Exactly solvable pieces for the SU(3) Heisenberg model on the Shastry–Sutherland lattice with the diagonals of its squares, J = (1/3, 1/3, 1)

SU(3) spins, each with three colours, sit on the infinite Shastry–Sutherland lattice with the diagonals of its squares. Its 2D cell has four sites (A1 to A4), and A3(0,−1) is A3 shifted by (0,−1) cells. Each cell's 14 bonds form three symmetry classes:
class 1, J₁ = 1/3: A1–A3, A1–A3(0,−1), A1–A4, A1–A4(−1,0), A2–A3, A2–A3(1,0), A2–A4, A2–A4(0,1) (making a connected net)
class 2, J₂ = 1/3: A1–A2(−1,0), A3–A4(0,1) (making dimers)
class 3, J₃ = 1: A1–A2, A1–A2(−1,−1), A3–A4, A3–A4(−1,1) (diagonals, making chains)
H = Σ J Pᵢⱼ counts each bond once, and Pᵢⱼ swaps two sites' colours. Bound the ground-state energy per site, e.

Decimal bounds are rounded outwards (lower ones down, upper ones up). Gaps and percentages come from the printed numbers.

Let pₖ be the mean of ⟨P⟩ over class k. The classes have 2, 1/2 and 1 bonds per site, so e = (2/3)p₁ + (1/6)p₂ + p₃. An operator inequality on a small piece, averaged over its symmetry copies, constrains p₁, p₂ and p₃ in any state. Minimizing e under such constraints gives a lower bound. A piece's sites are numbered as listed. The sum C of all swaps within a set equals Σ (column − row) over the boxes of its Young diagram, which has at most three rows, and subsets' diagrams combine by the Littlewood–Richardson rule. Diagrams are given by row lengths, in the order of the C terms.

Single bonds allow −1 ≤ p₁, p₂, p₃ ≤ 1, so e ≥ −11/6, with the optimum p = (−1, −1, −1).

Stars.
(a) On the three-arm star {A1, A2, A2(−1,0), A2(−1,−1)}, P₁₂+P₁₃+P₁₄ = C(1…4) − C(2…4) has minimum −2, at [2,1,1] [2,1] (C = −2, 0), and next −1, at [3,1] [3] (C = 2, 3). Its bonds 1–3 (class 2) and 1–2, 1–4 (class 3) give p₂ + 2p₃ ≥ −2, which the last optimum's −3 violates.
(b) On the four-arm star {A1, A2, A3, A4, A2(−1,−1)}, P₁₂+P₁₃+P₁₄+P₁₅ = C(1…5) − C(2…5) has minimum −2, at [2,2,1] [2,2] (C = −2, 0) and [3,1,1] [3,1] (C = 0, 2), and next −1, at [4,1] [4] (C = 5, 6). Its bonds 1–3, 1–4 (class 1) and 1–2, 1–5 (class 3) give 2p₁ + 2p₃ ≥ −2, which the last optimum's −4 violates.
By (a) and (b), e = (1/6)(p₂ + 2p₃) + (1/3)(2p₁ + 2p₃) ≥ −1/3 − 2/3 = −1, now at p = (0, 0, −1).

Simplices.
(c) On the tetrahedron {A1, A2, A3, A4}, P₁₂+P₁₃+P₁₄+P₂₃+P₂₄+P₃₄ = C(1…4) has minimum −2, at [2,1,1], and next 0, at [2,2]. Its bonds 1–3, 1–4, 2–3, 2–4 (class 1) and 1–2, 3–4 (class 3) give 4p₁ + 2p₃ ≥ −2, which the last optimum's −2 just meets.
They gain nothing, as p = (0, 0, −1) still satisfies both inequalities kept for these pieces. The other is 2p₁ + p₂ ≥ −3, from equal weights on the triangle {A1, A3, A2(−1,0)}.

Complete multipartite pieces.
(d) On the square {A1, A3, A2, A4} (opposite corners first), P₁₃+P₁₄+P₂₃+P₂₄ = C(1…4) − C(3,4) − C(1,2) has minimum −2, at [2,1,1] [2] [1,1] (C = −2, 1, −1) and [2,2] [2] [2] (C = 0, 1, 1), up to swapping like groups of sites, and next 0, for example at [2,1,1] [1,1] [1,1] (C = −2, −1, −1). Its bonds 1–4, 2–3 (class 1) and 1–3, 2–4 (class 3) give 2p₁ + 2p₃ ≥ −2, which the last optimum's −2 just meets.
They gain nothing, as p = (0, 0, −1) still satisfies all 4 inequalities kept for these pieces. The others aren't listed here.

Pieces with weighted inner bonds.
(e) On the 5-site piece {A1, A2(−1,−1), A2, A3, A4}, 3(P₁₂+P₁₃+P₁₄+P₁₅) + 2(P₃₄+P₃₅+P₄₅) = 3C(1…5) − 3C(2…5) + 2C(3…5) has minimum −6, at [2,2,1] [2,1,1] [1³] (C = −2, −2, −3), [2,2,1] [2,2] [2,1] (C = −2, 0, 0) and [3,1,1] [3,1] [2,1] (C = 0, 2, 0), and next 0. Its bonds 1–4, 1–5, 3–4, 3–5 (class 1) and 1–2, 1–3, 4–5 (class 3), counted with their weights, give 10p₁ + 8p₃ ≥ −6, which the last optimum's −8 violates.
By p₃ ≥ −1, (a) and (e), e = (2/15)p₃ + (1/6)(p₂ + 2p₃) + (1/15)(10p₁ + 8p₃) ≥ −2/15 − 1/3 − 2/5 = −13/15, now at p = (1/5, 0, −1).

Trial states give upper bounds.
A group of n sites, antisymmetrized in n colours, has P = −1 inside. Between groups of n and m sites with s colours in common, ⟨P⟩ = s/(nm).
Colour {A1, A2(−1,−1)} with 1,2, {A2, A1(1,1)} with 2,3, {A3, A4} with 1,3, {A2(0,1), A1(1,2)} with 1,3, {A3(0,1), A4(0,1)} with 1,2 and {A3(0,2), A4(0,2)} with 2,3, and repeat by (1,0) and (0,3). Then p₁ = 1/4, p₂ = 1/4 and p₃ = (6 × (−1) + 6 × 1/4)/12 = −3/8, so e ≤ −1/6 < −0.1666.
Colour {A1, A1(−1,−1), A2(−1,−1)} with 1,2,3, {A2, A1(1,1), A2(1,1)} with 1,2,3, {A3, A4, A3(1,−1)} with 1,2,3 and {A3(0,1), A4(0,1), A4(−1,2)} with 1,2,3, and repeat by (1,0) and (0,3). Then p₁ = 1/3, p₂ = 1/3 and p₃ = (8 × (−1) + 4 × 1/3)/12 = −5/9, so e ≤ −5/18 < −0.2777.
Random colours have e = 11/18, and the second state gains 8/9 on that.

Each row keeps the pieces above it, except in the last column. Gaps run from the exact fractions above to the −5/18 of the second state, relative to that gain.
pieces added | inequalities kept for these pieces (the strongest for each left side) | e ≥ | gap | e ≥ from these and single bonds
single bonds | 6 | −1.8334 | 175% | −1.8334
stars | 16 | −1.0000 | 81% | −1.0000
simplices | 2 | −1.0000 | 81% | −1.1667
complete multipartite pieces | 4 | −1.0000 | 81% | −1.1667
pieces with weighted inner bonds | 107 | −0.8667 | 66% | −1.0112
The last column also rests on:
  3p₁ + 3p₂ + 3p₃ ≥ −5, from weights 3 (2–3, 2–4) and 1 (1–2, 1–3, 1–4) on the braced square {A1, A4, A3, A3(0,−1)}
  for simplices, e = (1/6)p₂ + (2/3)p₃ + (1/6)(4p₁ + 2p₃) ≥ −1/6 − 2/3 − 1/3 = −7/6
  for complete multipartite pieces, e = (1/6)p₂ + (1/3)p₃ + (1/3)(2p₁ + 2p₃) ≥ −1/6 − 1/3 − 2/3 = −7/6
  for pieces with weighted inner bonds, e = (13/30)p₃ + (1/18)(3p₁ + 3p₂ + 3p₃) + (1/20)(10p₁ + 8p₃) ≥ −13/30 − 5/18 − 3/10 = −91/90
Of the inequalities kept in all rows together, 122 aren't printed above, as no bound in the table needs them.

So −0.8667 ≤ e ≤ −0.2777. The second state leaves slack 4/9 in p₃ ≥ −1, 11/9 in (a) and 44/9 in (e). Multiplied by 2/15, 1/6 and 1/15, that is 10%, 35% and 55% of the gap of 53/90. With e ≤ −5/18, single bonds and the lettered inequalities force p₁ ≥ −0.667; p₃ ≤ 0.334.

Varying J₁ alone also uses:
  4p₁ ≥ −2, from equal weights on the four-arm star {A1, A3, A4, A3(0,−1), A4(−1,0)}
  4p₁ + p₂ ≥ −2, from equal weights on the five-arm star {A1, A3, A4, A2(−1,0), A3(0,−1), A4(−1,0)}
  4p₁ + p₂ + 2p₃ ≥ −2, from equal weights on the seven-arm star {A1, A2, A3, A4, A2(−1,0), A3(0,−1), A4(−1,0), A2(−1,−1)}
  13p₁ + 5p₃ ≥ −6, from weights 3 (1–2, 1–3, 1–4, 1–5) and 2 (3–4, 3–5, 4–5) on the 5-site piece {A1, A4(−1,0), A2, A3, A4}
The bound is then a broken line:
J₁ | optimal p | e ≥
0 to 5/12 | (1/5, 0, −1) | −1 + (2/5)J₁
5/12 to 3/4 | (0, −1/2, −3/4) | −5/6
3/4 to 6/5 | (−1/3, 0, −1/3) | −1/3 − (2/3)J₁
6/5 to 49/30 | (−6/13, −2/13, 0) | −1/39 − (12/13)J₁
49/30 to 2 | (−1/2, 0, 1/10) | 1/10 − J₁